Density-matrix bounds for triazene (H₂NNNH) as the N1–N2 bond stretches, (6e, 6o)

The model geometry is planar Cs, with these bond lengths in Å: N1–N2 1.32; N2–N3 1.24; N1–H1 1.02; N1–H2 1.01; N3–H3 1.04. Angles: N3–N2–N1 120°, H1–N1–N2 122°, H2–N1–N2 117°, H3–N3–N2 112°. Dihedrals: N3–N2–N1–H1 0°, H3–N3–N2–N1 0°. From there N1–N2 is set to r = 1.1, 1.32, 1.6, 1.9, 2.2, 2.6 and 3.3 Å, the pieces moving rigidly. At each point H is the Coulomb Hamiltonian of 6 electrons in the 6 natural orbitals of a ¹A′ CASSCF/cc-pVDZ solution, with 9 inner orbitals (8 a′, 1 a″) kept full. This finite model is defined by its integrals in double precision, and its lower bounds say nothing about the continuum.

Orbitals at 1.32 Å (Cs labels; main atomic weights):
1 (a′): σ(N1–N2, N1–H1); N1 2p 31%, N1 2s 27%, N2 2p 21%
2 (a′): σ(N1–N2, N1–H1); N1 2p 51%, N2 2p 23%
3 (a″): π(N2–N3); N3 2p 57%, N2 2p 40%
4 (a″): π*(N2–N3); N2 2p 50%, N3 2p 43%
5 (a′): σ*(N1–N2, N1–H1); H1 1s 31%, N1 2s 23%, N2 2p 20%
6 (a′): σ*(N1–N2, N1–H1); N1 2p 42%, H1 1s 27%

E(r) is H's lowest singlet eigenvalue, in millihartree (mEh) from −165.019 hartree. The correlation energy will mean its depth below the restricted Hartree–Fock solution of H that is reached from Φ, the closed-shell determinant of these orbitals with most weight in that state. How do the lower bounds hold up along this path, and do MP2 or coupled cluster fall below them?

Energy bounds are rounded outwards (lower ones down, upper ones up), and MP2, CCSD and CCSD(T) energies towards E. The bounds' gaps, and the percentages that follow, come from the printed numbers.

⟨H⟩ is linear in the one- and two-electron density matrices (the moments), so its minimum under conditions that every state obeys is a lower bound, here certified in interval arithmetic. The minimizing moments are called the optimum. With annihilators a, occupations n = a†a and their total N, ⟨B†B⟩ ≥ 0 for any linear combination B of monomials aa (D), a†a† (Q) or a†a (G). For aaa (T1) or a†aa (T2), the three-electron terms cancel in ⟨B†B + BB†⟩ ≥ 0. The moments are spin-invariant, and obey the sum rules ⟨X(N − 6)⟩ = ⟨XS_z⟩ = 0 for X = 1 or a†a.

Full CI gives the trial state Ψ (¹A′), which is numerically exact, so the gaps below are the lower bounds' own slack.
r | natural occupations | weight of Φ | correlation energy | E ≤
1.1 Å | 1.99 1.98 1.93 0.07 0.02 0.01 | 0.95 | 62.8 | 7.826
1.32 Å | 1.98 1.98 1.91 0.09 0.02 0.02 | 0.94 | 79.8 | −80.014
1.6 Å | 1.98 1.95 1.90 0.10 0.05 0.02 | 0.92 | 98.4 | −58.557
1.9 Å | 1.98 1.89 1.86 0.14 0.11 0.02 | 0.87 | 121 | −16.830
2.2 Å | 1.98 1.89 1.70 0.30 0.11 0.02 | 0.79 | 151 | 11.727
2.6 Å | 1.98 1.89 1.43 0.57 0.11 0.02 | 0.67 | 199 | 29.322
3.3 Å | 1.98 1.89 1.13 0.87 0.11 0.02 | 0.53 | 266 | 36.082

Lower bounds, with each gap as a share of the correlation energy:
r | DQ | DQG | DQG+T1 | DQG+T1+T2
1.1 Å | −83.8 (146%) | 5.75 (3.3%) | 7.504 (0.51%) | 7.797 (0.046%)
1.32 Å | −201.1 (152%) | −82.76 (3.4%) | −80.547 (0.67%) | −80.074 (0.075%)
1.6 Å | −315 (261%) | −61.97 (3.5%) | −59.460 (0.92%) | −58.705 (0.15%)
1.9 Å | −596 (479%) | −20.78 (3.3%) | −18.115 (1.1%) | −17.037 (0.17%)
2.2 Å | −743 (500%) | 7.52 (2.8%) | 10.442 (0.85%) | 11.547 (0.12%)
2.6 Å | −868 (451%) | 25.73 (1.8%) | 28.618 (0.35%) | 29.249 (0.037%)
3.3 Å | −1028 (400%) | 33.90 (0.82%) | 35.893 (0.071%) | 36.073 (0.0034%)
mean seconds | 0.08 | 0.2 | 0.3 | 1.1

Next is the DQG optimum, uncertified. An eigenvalue is the least value of a condition's mean square over B with coefficients of norm 1 (– if above −10⁻⁵).
r | DQG gap | largest difference from Ψ's occupations | T1 eigenvalue | T2 eigenvalue | gap closed by T1
1.1 Å | 2.076 | 0.0015 | −0.0026 | −0.0046 | 84%
1.32 Å | 2.746 | 0.0022 | −0.0033 | −0.0048 | 81%
1.6 Å | 3.413 | 0.0030 | −0.0055 | −0.0085 | 74%
1.9 Å | 3.95 | 0.0044 | −0.0096 | −0.015 | 67%
2.2 Å | 4.207 | 0.0055 | −0.015 | −0.022 | 69%
2.6 Å | 3.592 | 0.013 | −0.018 | −0.026 | 80%
3.3 Å | 2.182 | 0.028 | −0.019 | −0.029 | 91%

At 1.32 Å, Ψ has the leading weights |222000⟩ 0.937, |220200⟩ 0.045, |112011⟩ 0.0068 (digits are occupations of that point's natural orbitals, in order). The DQG optimum violates T2, for example on orbitals 3 [π(N2–N3)] and 5, 6 [σ*(N1–N2, N1–H1)]. Take B₁ = a†₅↓a₆↑a₅↑ and B₂ = a†₃↓a₆↑a₃↑ (braces are anticommutators).
rounded mean of | Ψ | DQG
{B₁†, B₁} = n₅↑(1−n₅↓)n₆↑ + (1−n₅↑)n₅↓(1−n₆↑) = n₅↓ − n₅↑n₅↓ + n₅↑n₆↑ − n₅↓n₆↑ | 0.0011 | 0.0003
{B₂†, B₂} = n₃↑(1−n₃↓)n₆↑ + (1−n₃↑)n₃↓(1−n₆↑) | 0.0007 | −0.0001
{B₁†, B₂} = [n₆↑ + (1−n₆↑)]a†₃↓a†₅↑a₅↓a₃↑ = a†₃↓a†₅↑a₅↓a₃↑ | 0.0002 | 0.0010
The last column's −0.0001 for B₂ is already impossible, and the cross term makes it worse. For B = B₁ − B₂, ⟨B†B + BB†⟩ = 0.0003 − 0.0001 − 2×0.0010 = −0.0018, against 0.0014 in Ψ. Alone, this 2×2 block gives E ≥ −82.73, closing 1.1% of the gap.

That optimum also violates T1, for example on orbitals 3 [π(N2–N3)], 4 [π*(N2–N3)] and 5 [σ*(N1–N2, N1–H1)]. Take B₁ = a₅↑a₄↑a₃↓ and B₂ = a₅↓a₄↑a₃↑.
rounded mean of | Ψ | DQG
{B₁†, B₁} = n₃↓n₄↑n₅↑ + (1−n₃↓)(1−n₄↑)(1−n₅↑) = 1 − n₃↓ − n₄↑ − n₅↑ + n₃↓n₄↑ + n₃↓n₅↑ + n₄↑n₅↑ | 0.0004 | 0.0001
{B₂†, B₂} = n₃↑n₄↑n₅↓ + (1−n₃↑)(1−n₄↑)(1−n₅↓) | 0.0002 | 0.0001
{B₁†, B₂} = [n₄↑ + (1−n₄↑)]a†₃↓a†₅↑a₅↓a₃↑ = a†₃↓a†₅↑a₅↓a₃↑ | 0.0002 | 0.0010
In the last column the cross term's size exceeds the Cauchy–Schwarz limit √(0.0001×0.0001) = 0.0001. For B = B₁ − B₂, ⟨B†B + BB†⟩ = 0.0001 + 0.0001 − 2×0.0010 = −0.0018, against 0.0002 in Ψ. Alone, this 2×2 block gives E ≥ −82.74, closing 0.7% of the gap.

At 2.2 Å, where the DQG gap is largest in mEh, Ψ has the leading weights |222000⟩ 0.794, |220200⟩ 0.138, |202020⟩ 0.045. The DQG optimum violates T2, for example on orbitals 2 [π(N2–N3)], 3 [σ(N1–N2)], 4 [σ*(N1–N2)] and 5 [π*(N2–N3)]. Take B₁ = a†₂↓a₅↓a₃↑ and B₂ = a†₂↓a₄↓a₂↑.
rounded mean of | Ψ | DQG
{B₁†, B₁} = (1−n₂↓)n₃↑n₅↓ + n₂↓(1−n₃↑)(1−n₅↓) = n₂↓ − n₂↓n₃↑ − n₂↓n₅↓ + n₃↑n₅↓ | 0.186 | 0.179
{B₂†, B₂} = n₂↑(1−n₂↓)n₄↓ + (1−n₂↑)n₂↓(1−n₄↓) | 0.002 | 0.000
{B₁†, B₂} = [(1−n₂↓) + n₂↓]a†₃↑a†₅↓a₄↓a₂↑ = a†₃↑a†₅↓a₄↓a₂↑ | 0.019 | 0.033
In the last column B₂ has a mean square of about zero, which by Cauchy–Schwarz leaves no room for such a cross term. For B = B₁ − 4B₂, ⟨B†B + BB†⟩ = 0.179 + 16×0.000 − 8×0.033 = −0.085, against 0.066 in Ψ. Alone, this 2×2 block gives E ≥ 7.94, closing 10% of the gap.

That optimum also violates T1, for example on orbitals 2 [π(N2–N3)], 3 [σ(N1–N2)], 4 [σ*(N1–N2)] and 5 [π*(N2–N3)]. Take B₁ = a₅↑a₃↓a₃↑ and B₂ = a₄↑a₃↑a₂↓.
rounded mean of | Ψ | DQG
{B₁†, B₁} = n₃↑n₃↓n₅↑ + (1−n₃↑)(1−n₃↓)(1−n₅↑) = 1 − n₃↑ − n₃↓ − n₅↑ + n₃↑n₃↓ + n₃↑n₅↑ + n₃↓n₅↑ | 0.185 | 0.181
{B₂†, B₂} = n₂↓n₃↑n₄↑ + (1−n₂↓)(1−n₃↑)(1−n₄↑) | 0.003 | 0.000
{B₁†, B₂} = −[n₃↑ + (1−n₃↑)]a†₃↓a†₅↑a₄↑a₂↓ = −a†₃↓a†₅↑a₄↑a₂↓ | −0.019 | −0.033
In the last column B₂ has a mean square of about zero, which by Cauchy–Schwarz leaves no room for such a cross term. For B = B₁ + 4B₂, ⟨B†B + BB†⟩ = 0.181 + 16×0.000 − 8×0.033 = −0.083, against 0.081 in Ψ. Alone, this 2×2 block gives E ≥ 7.69, closing 4.0% of the gap.

At 3.3 Å, Ψ has the leading weights |222000⟩ 0.529, |220200⟩ 0.402, |202020⟩ 0.030. The DQG optimum violates T2, for example on orbitals 2 [π(N2–N3)], 3 [σ(N1–N2)], 4 [σ*(N1–N2)] and 5 [π*(N2–N3)]. Take B₁ = a†₄↓a₅↓a₅↑ and B₂ = a†₃↓a₅↑a₂↓.
rounded mean of | Ψ | DQG
{B₁†, B₁} = (1−n₄↓)n₅↑n₅↓ + n₄↓(1−n₅↑)(1−n₅↓) = n₄↓ − n₄↓n₅↑ − n₄↓n₅↓ + n₅↑n₅↓ | 0.437 | 0.432
{B₂†, B₂} = n₂↓(1−n₃↓)n₅↑ + (1−n₂↓)n₃↓(1−n₅↑) | 0.001 | −0.002
{B₁†, B₂} = −[n₅↑ + (1−n₅↑)]a†₃↓a†₅↓a₄↓a₂↓ = −a†₃↓a†₅↓a₄↓a₂↓ | 0.021 | 0.044
The last column's −0.002 for B₂ is already impossible, and the cross term makes it worse. For B = B₁ − 6B₂, ⟨B†B + BB†⟩ = 0.432 − 36×0.002 − 12×0.044 = −0.168, against 0.221 in Ψ. Alone, this 2×2 block, the better of two tried, gives E ≥ 34.112, closing 9.7% of the gap.

MP2, CCSD (iterated from the CISD amplitudes) and CCSD(T) are floating-point values for the same H, on the restricted Hartree–Fock solution that Φ relaxes to. A value below a lower bound is marked with the first rung that shows it. Unmarked values lie above E.
r | HOMO–LUMO gap (hartree) | MP2 | CCSD | CCSD(T)
1.1 Å | 0.69 | 28.5 | 7.951 | 7.876
1.32 Å | 0.71 | −52.1 | −79.881 | −79.966
1.6 Å | 0.72 | −23.5 | −58.32 | −58.451
1.9 Å | 0.63 | 28.8 | −16.43 | −16.668
2.2 Å | 0.45 | 72.6 | 12.30 | 11.801
2.6 Å | 0.31 | 110.6 | 30.02 | 28.69 < DQG+T1+T2
3.3 Å | 0.20 | 118.9 | 36.64 | 33.2 < DQG
CCSD(T) is below this H's exact energy at 2.6 Å and 3.3 Å, at 3.3 Å by at least 36.073 − 33.2 = 2.873 mEh (1.1% of the correlation energy).

One point's lower bound and another's upper bound enclose E(3.3 Å) − E(1.32 Å), which the trial energies put at 116.096.
conditions | at least | at most | width over that
DQG | 33.90 − (−80.014) = 113.914 | 36.082 − (−82.76) = 118.842 | 4.2%
DQG+T1 | 35.893 − (−80.014) = 115.907 | 36.082 − (−80.547) = 116.629 | 0.62%
DQG+T1+T2 | 36.073 − (−80.014) = 116.087 | 36.082 − (−80.074) = 116.156 | 0.059%
DQG proves that 1.32 Å is the lowest of these points in this orbital space, whereas DQ cannot rule out 1.1 Å, 1.6 Å, 1.9 Å, 2.2 Å, 2.6 Å or 3.3 Å.